Free energy of the six-state clock antiferromagnet on the checkerboard lattice

The infinite checkerboard lattice has sites A and B in each cell (x,y). The bonds are A–A(1,0), A–B, A–B(1,0), A–B(0,−1), A–B(1,−1), B–B(0,1) and their translates, where a bare letter means cell 0. Each site has an angle θ of 0 to 5 times 60°, and cᵢⱼ = 2cos(θᵢ − θⱼ). The Boltzmann weight has a factor (10/11)^cᵢⱼ for each bond. Z sums these weights on a box of N sites with free boundaries. Bound p = lim (ln Z)/N, which is −βf per site.

Bounds are rounded outwards (lower ones down, upper ones up). Gaps and percentages come from the printed numbers, unless stated otherwise.

The best product state found is uniform. Its mean log weight is zero, so its entropy gives p ≥ 1.7917 (Gibbs–Bogoliubov).

Order the sites by y, then x, then letter, and write the weight as a product of one factor W per site, which depends on that site and on a few earlier ones, its shield. Summing over the last site turns its W into a number R(shield), and so on backwards, so each site multiplies Z by between min R and max R. Moving a positive factor from some sites in one W to their translates in another leaves p unchanged, and can make R more even. Each site is numbered 0, and its shield 1, 2, … is the first k of its list.
A: A(−1,0), B(1,−1), B(0,−1), B(2,−1), B(−1,0), B(3,−1)
B: A, A(−1,0), B(0,−1), B(−1,0), B(−2,0), B(1,−1)
Shield states are listed up to rotations and reflections of all the spins together.

With nothing moved, only the sites that interact with site 0 matter.
A: W = (10/11)^(c₀₁ + c₀₂ + c₀₃), so R(000) = 0.5645 + 2×0.7513 + 2×1.3310 + 1.7716 ≈ 6.501, R(001) = R(010) = R(011) = 0.621 + 0.683 + 1.100 + 1.611 + 1.464 + 0.909 = 6.388, R(002) = R(020) = R(022) = 2×0.7513 + 2 + 2×1.3310 ≈ 6.165, R(012) = R(015) = R(021) = 2×0.8264 + 0.6830 + 2×1.2100 + 1.4641 ≈ 6.220, R(024) = 6 = 6.000, and otherwise R = 6.055.
B: W = (10/11)^(c₀₁ + c₀₂ + c₀₃), so R(000) = 0.5645 + 2×0.7513 + 2×1.3310 + 1.7716 ≈ 6.501, R(001) = R(010) = R(011) = 0.621 + 0.683 + 1.100 + 1.611 + 1.464 + 0.909 = 6.388, R(002) = R(020) = R(022) = 2×0.7513 + 2 + 2×1.3310 ≈ 6.165, R(012) = R(015) = R(021) = 2×0.8264 + 0.6830 + 2×1.2100 + 1.4641 ≈ 6.220, R(024) = 6 = 6.000, and otherwise R = 6.055.
Hence, rounding outwards, 6.000 × 6.000 ≤ e^(2p) ≤ 6.501 × 6.501, and 1.791 ≤ p ≤ 1.872.

At k = 3, move factors from 1,3 of A to 0,2 of A; 1,2 of B to 0,1 of A; 1,3 of B to 0,3 of A and 2,3 of B to 0,2 of A.
A: W = (10/11)^(c₀₁ + c₀₂ + c₀₃) · (85/84)^(c₀₂ − c₁₃) · (110/109)^(c₀₁ + c₀₂ + c₀₃), so R(000) = 6.222, R(001) = R(011) = 6.212, R(002) = R(022) = 6.190, R(010) = 6.145, R(012) = 2×0.862 + 0.734 + 2×1.188 + 1.395 = 6.229, R(014) = R(032) = 6.111, R(015) = R(021) = 6.095, R(020) = 5.992, R(024) = 6.072, R(025) = R(031) = 5.980, R(030) = 0.8028 + 2×0.8854 + 2×1.0772 + 1.1881 ≈ 5.916, and otherwise R = 6.178.
B: W = (10/11)^(c₀₁ + c₀₂ + c₀₃) · (109/110)^(c₁₂ + c₁₃ + c₂₃), so R(000) = 0.5344 + 2×0.7113 + 2×1.2600 + 1.6771 ≈ 6.154, R(001) = R(010) = R(011) = 0.59865 + 0.65851 + 1.06054 + 1.55274 + 1.41158 + 0.87648 ≈ 6.159, R(002) = R(020) = R(022) = 2×0.7513 + 2 + 2×1.3310 ≈ 6.165, R(012) = R(015) = R(021) = 2×0.8189 + 0.6768 + 2×1.1990 + 1.4508 ≈ 6.163, R(024) = 6×1.0278 ≈ 6.167, and otherwise R = 6.166.
Hence, rounding outwards, 5.916 × 6.154 ≤ e^(2p) ≤ 6.229 × 6.167, and 1.797 ≤ p ≤ 1.825.

At k = 4, move factors from 1,2 of A to 0,4 of A; 1,3 of A to 0,2 of A; 1,2 of B to 0,1 of A; 1,3 of B to 0,3 of A and 2,3 of B to 0,2 of A.
A: W = (10/11)^(c₀₁ + c₀₂ + c₀₃) · (145/144)^(c₀₄ − c₁₂) · (127/126)^(c₀₂ − c₁₃) · (108/107)^(c₀₁ + c₀₂ + c₀₃). The 112 sums run from R(0300) = 0.8387 + 2×0.9149 + 2×1.0887 + 1.1877 ≈ 6.034 to R(0330) = 1.2210 + 2×1.1215 + 2×0.9461 + 0.8690 ≈ 6.225.
B: W = (10/11)^(c₀₁ + c₀₂ + c₀₃) · (107/108)^(c₁₂ + c₁₃ + c₂₃). The 112 sums run from R(0000) = 0.5338 + 2×0.7105 + 2×1.2587 + 1.6754 ≈ 6.148 to R(0240) = 6×1.0283 ≈ 6.170.
Hence, rounding outwards, 6.033 × 6.147 ≤ e^(2p) ≤ 6.226 × 6.170, and 1.806 ≤ p ≤ 1.825.

Next, arbitrary moved factors are optimized for each side separately, the lower one by a local search. The upper bound is then the Markov entropy decomposition, which replaces the entropy per site by that of a site given its shield. Gaps are relative to Δ = p − 1.7918, the gain over uniformly random states, which is 0.0240 at the midpoint of the best bounds.
k | shield states | p ≥ | p ≤ | gap/Δ | time
3 | 40 | 1.807 | 1.823 | 67% | 0.09 s
4 | 224 | 1.8145 | 1.8171 | 11% | 0.2 s
5 | 1,312 | 1.8147 | 1.8169 | 9.2% | 0.8 s
6 | 7,808 | 1.81566 | 1.81595 | 1.2% | 8 s

Adding B(3,−1) for A and B(1,−1) for B at k = 6 divides the gap by 7.6, while adding B(−1,0) for A and B(−2,0) for B at k = 5 removes 15% of it. The Bethe approximation, 1.8189, lies 12% of Δ above the best upper bound. At k = 4, the upper bound is 1.872 with nothing moved, no better with one-site factors, 1.8172 with pairs and 1.8171 with triples, as with all factors. Leaving one site that doesn't interact with site 0 out of a k = 4 shield raises the unrounded upper bound by these shares of Δ: for A, B(2,−1) 21%; for B, B(−1,0) 18%.

The local distribution that attains the k = 6 upper bound has, uncertified, ⟨cᵢⱼ⟩ = −0.160, against 0 in the product state. With the weight (10/11)^(cᵢⱼ) changed to w^(cᵢⱼ), w = 1000/1111 gives p ≤ 1.82092 and w = 101/110 gives p ≤ 1.81140. As p is convex in ln w, with slope 3⟨cᵢⱼ⟩, chords to p ≥ 1.81566 prove −0.177 ≤ ⟨cᵢⱼ⟩ ≤ −0.142, averaged over bonds. For the entropy s = p − 3⟨cᵢⱼ⟩ ln(10/11) that means 1.765 ≤ s ≤ 1.776, out of ln 6 = 1.792.